A particle in a floor plan of ten rectangles

· · · · A
· B C D E
F G · H ·
I J · · ·

The columns are 2, 2, 2, 1 and 2 wide, and the rows, from the top, 3, 1, 1 and 4 high. Bound the lowest eigenvalue λ of the continuum −∇² in the lettered region, with ψ = 0 on its walls. Where is the coarse lower bound's slack?

Bounds are rounded outwards (lower ones down, upper ones up). Gaps come from the printed bounds.

Enlarging the region lowers λ, so the enclosing 9×9 box gives λ ≥ π²(1/81 + 1/81) ≥ 0.2436. Rounding it into a disc of the same area 34 also lowers it (Faber–Krahn), so λ ≥ 2.4048²π/34 ≥ 0.5343. Along a wall-to-wall chord of length ℓ, the kinetic energy is at least π²/ℓ² per unit probability. Summed over the axis-parallel chords through a point, 1/ℓ² is 1/49 + 1/36 = 85/1764 in B; 1/49 + 1/16 = 65/784 in E; 1/36 + 1/16 = 13/144 in G and J; 1/25 + 1/16 = 41/400 in F and I; 1/49 + 1/4 = 53/196 in D; 1/16 + 1/4 = 5/16 in A; and no less in C and H. So λ ≥ 85π²/1764 ≥ 0.4755.

The inscribed 4×5 rectangle FGIJ gives λ ≤ 41π²/400 ≤ 1.012. A better trial state mixes the normalized ground states of two rectangles, each extended by zero: u₁ on FGIJ (4×5, level 1.012) and u₂ on BGJ (2×6, level 2.742). Where they overlap, (∫uᵢuⱼ, ∫∇uᵢ·∇uⱼ) is (0.570, 0.509) for u₁u₂. These are rounded to the safe side, and ψ = 25u₁ + u₂ has ∫ψ² ≥ 654.5 and ∫|∇ψ|² ≤ 660.692, so λ ≤ 1.010.

Hersch's method gives each shared edge its own number p, and adds p∫ψ² over that edge to the energy on one side and −p∫ψ² on the other, which changes nothing in total. Each rectangle then separates into intervals with these Robin coefficients at their ends (∞ at walls), and λ is at least the lowest rectangle's level. The table gives each interval's two coefficients and its ground state, with rounded constants and coordinates measured within the rectangle, and adds up the exact levels, each rounded down.

rectangle | x ends: ground state | y ends: ground state | level ≥
A | (∞, ∞): sin(πx/2) | (−1.224, ∞): sinh(1.22(3−y)) | 2.467 − 1.495 = 0.972
B | (∞, 2.983): sin(1.36x) | (−1.274, ∞): sinh(0.932(1−y)) | 1.842 − 0.869 = 0.973
C | (−2.983, 2.244): cosh(2.98(2−x) + 0.98) | (∞, ∞): sin(πy) | −8.899 + 9.869 = 0.970
D | (−2.244, 1.855): cosh(2.25(1−x) + 1.2) | (2.998, ∞): sin(2.46(1−y)) | −5.058 + 6.028 = 0.970
E | (−1.855, ∞): sinh(1.85(2−x)) | (∞, 1.224): sin(2.10y) | −3.433 + 4.404 = 0.971
F | (∞, −0.389): sin(0.399x) | (−0.713, ∞): sin(0.902(1−y)) | 0.159 + 0.813 = 0.972
G | (0.389, ∞): sin(0.975(2−x)) | (−0.549, 1.274): sin(0.143(1−y) + 0.11) | 0.950 + 0.020 = 0.970
H | (∞, ∞): sin(πx) | (∞, −2.998): sinh(2.98y) | 9.869 − 8.897 = 0.972
I | (∞, −0.016): sin(0.775x) | (∞, 0.713): sin(0.609y) | 0.600 + 0.370 = 0.970
J | (0.016, ∞): sin(0.795(2−x)) | (∞, 0.549): sin(0.582y) | 0.632 + 0.338 = 0.970

Hence λ ≥ 0.970, set by C, D, G, I and J. Subdividing tightens this. Each row below uses the optimal p on its grid for the lower bound, and Rayleigh–Ritz with piecewise biquadratic functions for the upper one. Graded parts grow as 1:3:5:… from both ends.

parts per side | numbers p | functions | lower | upper | gap/upper | time
1 | 10 | 21 | 0.971 | 0.996 | 2.5% | 6 ms
2 equal | 60 | 121 | 0.9772 | 0.9867 | 0.96% | 10 ms
4 equal | 280 | 561 | 0.9809 | 0.9850 | 0.42% | 30 ms
8 equal | 1200 | 2401 | 0.9828 | 0.9847 | 0.19% | 0.1 s
8 graded | 1200 | 2401 | 0.98363 | 0.98448 | 0.086% | 0.1 s
16 graded | 4960 | 9921 | 0.98419 | 0.98444 | 0.025% | 0.5 s

The certificate's 0.970 closes 97% of the gap between Faber–Krahn's 0.5343 and the upper bound 0.98444.

With undivided rectangles, the best p makes all 10 levels equal, and their Lagrange multipliers act as probabilities. On the best trial state the 10 inequalities have a total slack of 0.98444 − 0.971 ≈ 0.013. The shares, uncertified, are:

rectangle | multiplier | trial probability | slack
J | 46.1% | 47.0% | 6.0%
I | 44.9% | 45.5% | 1.6%
G | 5.5% | 4.4% | 62.3%
F | 2.9% | 2.8% | 10.0%
B | 0.6% | 0.3% | 19.8%
the other five together | <0.1% | <0.1% | 0.3%